Bounds on the lowest ²E′ and ⁴A₂′ levels of He₃H₂⁵⁺ (trigonal bipyramid, R = 1.5 bohr)

Three electrons move in the continuum around fixed nuclei: H(1) and H(2) are the poles of a trigonal bipyramid with every edge R, and He(1), He(2) and He(3) go round its equator, where R = 1.5. In atomic units Ĥ = h₁ + h₂ + h₃ + 1/r₁₂ + 1/r₁₃ + 1/r₂₃, with h = −∇²/2 − 1/r_H(1) − 1/r_H(2) − 2/r_He(1) − 2/r_He(2) − 2/r_He(3). Energies omit the nuclear repulsion, 6·2/1.5 + 3·4/1.5 + 1/2.449 ≈ 16.408. The point group is D3h, with H(1) at (0, 0, 1.22) and He(1) at (0.87, 0, 0) and the others placed by symmetry. In each of the sectors ²E′ (transforming like x) and ⁴A₂′ (transforming like y(3x² − y²)), the levels are E₀ ≤ E₁ ≤ …, with each multiplet counted once. Enclose E₀.

Bounds are rounded outwards (lower ones and ρ down, upper ones up). Percentage gaps come from the printed numbers.

The simplest bound unites the centres. With the hydrogen-like g_A = −∇²/2 − 8/r_A, h = (1/8)g_H(1) + (1/8)g_H(2) + (1/4)g_He(1) + (1/4)g_He(2) + (1/4)g_He(3), so dropping the repulsion and filling each g's shells gives at least −72 for doublets (1s² 2s) and −48 for quartets (1s 2s 2p). The states of h below −1.45 are counted by the eigenvalues above 1 of its Birman–Schwinger kernel. Expanding that in 1925 Sturmians, with a bound on the rest, shows that eigenvalue number 30 is at most 0.976, so there are only 29: 6×a₁′ + 6×e′ + 4×a₂″ + 3×e″ + a₂′. Gaussian orbitals |i⟩ approximate those, and 2×a₁′ + e′ + e″ more allow for correlation. Bounds on their residuals prove h ≥ Σ eᵢ|i⟩⟨i| − 1.45(1 − P), where P projects on all 35. These are the main ones used below, with their radius about the centre of charge, their mean inverse distance from each kind of centre (which shows where they sit) and their e:

orbital | √⟨r²⟩ | ⟨1/r_H(1)⟩ | ⟨1/r_He(1)⟩ | e
1a₁′ | 0.928 | 0.76 | 1.17 | −6.787
1e′ | 1.13 | 0.66 | 1.22 | −5.416
1a₂″ | 1.32 | 1.00 | 0.75 | −4.596
2a₁′ | 1.59 | 1.02 | 0.71 | −3.623
2e′ | 1.6 | 0.56 | 0.76 | −3.231
3e′ | 2.3 | 0.45 | 0.56 | −2.592

Without repulsion a configuration has its bare energy, the sum of its e. Bazley's projection restores part of the repulsion: by Cauchy–Schwarz, 1/r₁₂ is at least the operator that is (Q r₁₂ Q)⁻¹ on a set Q of orbital pairs and 0 elsewhere. One use of it is to split Ĥ into pairs, as half the sum of hᵢ + hⱼ + 2/rᵢⱼ. Each term is then above −10.865 (³E′) as a triplet and −11.777 (¹A₁′) as a singlet. That gives (3/4)(−10.865 − 11.777) ≥ −16.982 for doublets, which have on average 3/2 pairs of each kind, and (3/2)(−10.865) ≥ −16.298 for quartets, whose three pairs are all triplets. With the three projected repulsions kept together, a state with an electron outside P is only known to lie above the other two electrons' bound plus that electron's −1.45. That is a ceiling on the bounds, at −12.635 − 1.45 = −14.085 for doublets and −11.524 − 1.45 = −12.974 for quartets. With all pairs in Q, the sectors with the lowest bounds are:

sector | lowest configuration | bare | configurations | E₀ ≥
²E′ | (1a₁′)² 1e′ | −6.787 − 6.787 − 5.416 = −18.990 | 2455 | −16.551
²A₂″ | (1a₁′)² 1a₂″ | −6.787 − 6.787 − 4.596 = −18.170 | 1260 | −15.867
²A₁′ | 1a₁′ (1e′)² | −6.787 − 5.416 − 5.416 = −17.619 | 1337 | −15.172
²A₂′ | 1a₁′ (1e′)² | −6.787 − 5.416 − 5.416 = −17.619 | 1113 | −15.109
²E″ | 1a₁′ 1e′ 1a₂″ | −6.787 − 5.416 − 4.596 = −16.799 | 2308 | −14.725
⁴A₂′ | 1a₁′ (1e′)² | −6.787 − 5.416 − 5.416 = −17.619 | 554 | −15.626
⁴E″ | 1a₁′ 1e′ 1a₂″ | −6.787 − 5.416 − 4.596 = −16.799 | 1084 | −14.828
⁴E′ | 1a₁′ 1e′ 2a₁′ | −6.787 − 5.416 − 3.623 = −15.826 | 1094 | −13.995
⁴A₁′ | 1a₁′ 1e′ 2e′ | −6.787 − 5.416 − 3.231 = −15.434 | 547 | −13.671
⁴A₁″ | (1e′)² 1a₂″ | −5.416 − 5.416 − 4.596 = −15.428 | 524 | −13.505

The next bare energies in ²E′ are 1a₁′ (1e′)² at −17.619, (1a₁′)² 2e′ at −16.805 and (1e′)³ at −16.248. The next bare energies in ⁴A₂′ are 1a₁′ 1e′ 2e′ at −15.434, 1a₁′ 1e′ 3e′ at −14.795 and (1e′)² 2a₁′ at −14.455. With Q limited to pairs of the lowest orbitals (68 s in all), the ceiling and the first two levels' bounds are:

orbitals | ²E′ ceiling | E₀ ≥ | E₁ ≥ | ⁴A₂′ ceiling | E₀ ≥ | E₁ ≥
3 | −14.154 | −16.709 | −15.936 | −13.021 | −15.746 | −14.803
4 | −14.147 | −16.701 | −15.929 | −13.021 | −15.746 | −14.803
5 | −14.142 | −16.693 | −15.924 | −13.021 | −15.746 | −14.803
8 | −14.118 | −16.638 | −15.412 | −12.999 | −15.695 | −14.142
13 | −14.110 | −16.609 | −15.380 | −12.991 | −15.668 | −13.644
18 | −14.108 | −16.603 | −15.369 | −12.988 | −15.663 | −13.624
29 | −14.100 | −16.583 | −15.349 | −12.983 | −15.648 | −13.607
31 | −14.089 | −16.568 | −15.332 | −12.978 | −15.640 | −13.602
35 | −14.085 | −16.551 | −15.306 | −12.974 | −15.626 | −13.589

For a normalized ψ of K symmetrized correlated Gaussians, λ = ⟨Ĥ⟩ is an upper bound and r = (Ĥ − λ)ψ is the residual. If λ < ρ ≤ E₁, then (Ĥ − E₀)(Ĥ − ρ) ≥ 0, which gives Temple's E₀ ≥ λ − ‖r‖²/(ρ − λ). Even with half its kinetic energy, h is certified to stay above −9. So with T the electrons' kinetic energy and any s > 0, Ĥ + c ≥ (T + s)/2 for c = 27 + s/2. Dividing the product by Ĥ + c discounts the residual's short wavelengths, and gives the weighted bound E₀ ≥ λ − μ(ρ + c)/(ρ − λ) for a certified μ ≥ 2⟨r|(T + s)⁻¹|r⟩. Both norms are rounded up far enough to cover the rounding of λ.

²E′ has ρ = −15.306, s = 5 and c = 29.5:

K | λ | ‖r‖² | μ | Temple's bound | weighted bound | seconds
1 | −16.002 | 15.2 | 0.665 | −37.9 | −29.564 | 0.5
2 | −16.231 | 11.9 | 0.302 | −29.1 | −20.866 | 0.9
4 | −16.343 | 8.25 | 0.159 | −24.30 | −18.520 | 2.1
8 | −16.391 | 8.11 | 0.0973 | −23.87 | −17.664 | 6.5
16 | −16.434 | 5.12 | 0.0359 | −20.98 | −16.886 | 18
32 | −16.448 | 2.75 | 0.0121 | −18.86 | −16.599 | 58
64 | −16.4526 | 1.70 | 0.00347 | −17.94 | −16.4956 | 220

In the last row ρ − λ = 1.1466, so the weighted bound subtracts 0.00347·14.194/1.1466 ≤ 0.0430.

⁴A₂′ has ρ = −13.589, s = 5 and c = 29.5:

K | λ | ‖r‖² | μ | Temple's bound | weighted bound | seconds
1 | −15.126 | 18.2 | 0.689 | −27.0 | −22.259 | 0.5
2 | −15.463 | 14.3 | 0.217 | −23.10 | −17.306 | 0.9
4 | −15.535 | 8.83 | 0.0707 | −20.08 | −16.114 | 2.3
8 | −15.565 | 4.33 | 0.0246 | −17.76 | −15.764 | 6.1
16 | −15.5749 | 2.93 | 0.00723 | −17.06 | −15.6329 | 19
32 | −15.5777 | 1.50 | 0.00182 | −16.332 | −15.5923 | 65
64 | −15.57841 | 1.07 | 0.000449 | −16.117 | −15.58201 | 250

In the last row ρ − λ = 1.98941, so the weighted bound subtracts 0.000449·15.911/1.98941 ≤ 0.00360.

Here are the lower bounds together. In brackets is each one's gap to the best upper bound, relative to the ionization energy (the ion's ground energy, from a separate trial function, less this level's upper bound: −12.592 + 16.452 = 3.860 for ²E′) and the mean electron repulsion (1.973 for ⁴A₂′).

method | ²E′ | ⁴A₂′
united centres | −72 (1439%) | −48 (1643%)
bare | −18.990 (66%) | −17.619 (103%)
pairs | −16.982 (14%) | −16.298 (36%)
Bazley, 35 orbitals | −16.551 (2.5%) | −15.626 (2.4%)
Temple | −17.94 (39%) | −16.117 (27%)
weighted | −16.4956 (1.1%) | −15.58201 (0.18%)
E₀ ∈ | [−16.4956, −16.4526] | [−15.58201, −15.57841]

⁴A₂′ − ²E′ is in [0.87059, 0.91719], and the first row whose bound on ⁴A₂′ proves that order is "pairs". Adding at least 16.408 for the centres puts ²E′ above −0.088, at least 5.912 above separated ground-state He⁺ + He⁺ + He⁺ + H⁺ + H⁺ (−2 − 2 − 2 = −6). Adding at least 16.408 for the centres puts ⁴A₂′ above 0.825, at least 6.825 above separated ground-state He⁺ + He⁺ + He⁺ + H⁺ + H⁺. The lowest doublet is ²E′, as the same methods give ²A₂″ ≥ −15.867, ²A₁′ ≥ −15.172, ²A₂′ ≥ −15.109 and at least −14.725 in every other sector. The lowest quartet is ⁴A₂′, as the same methods give ⁴E″ ≥ −14.828, ⁴E′ ≥ −13.995, ⁴A₁′ ≥ −13.671 and at least −13.505 in every other sector. The last trial functions have these means, which are not bounds (Σ runs over the electrons or their pairs, and equivalent centres are averaged):

state | kinetic energy | r₁₂ | Σ1/rᵢⱼ | Σ1/r_H(1) | Σ1/r_He(1)
²E′ | 6.147 | 1.53 | 2.356 | 2.150 | 3.443
⁴A₂′ | 7.690 | 1.70 | 1.973 | 2.041 | 3.527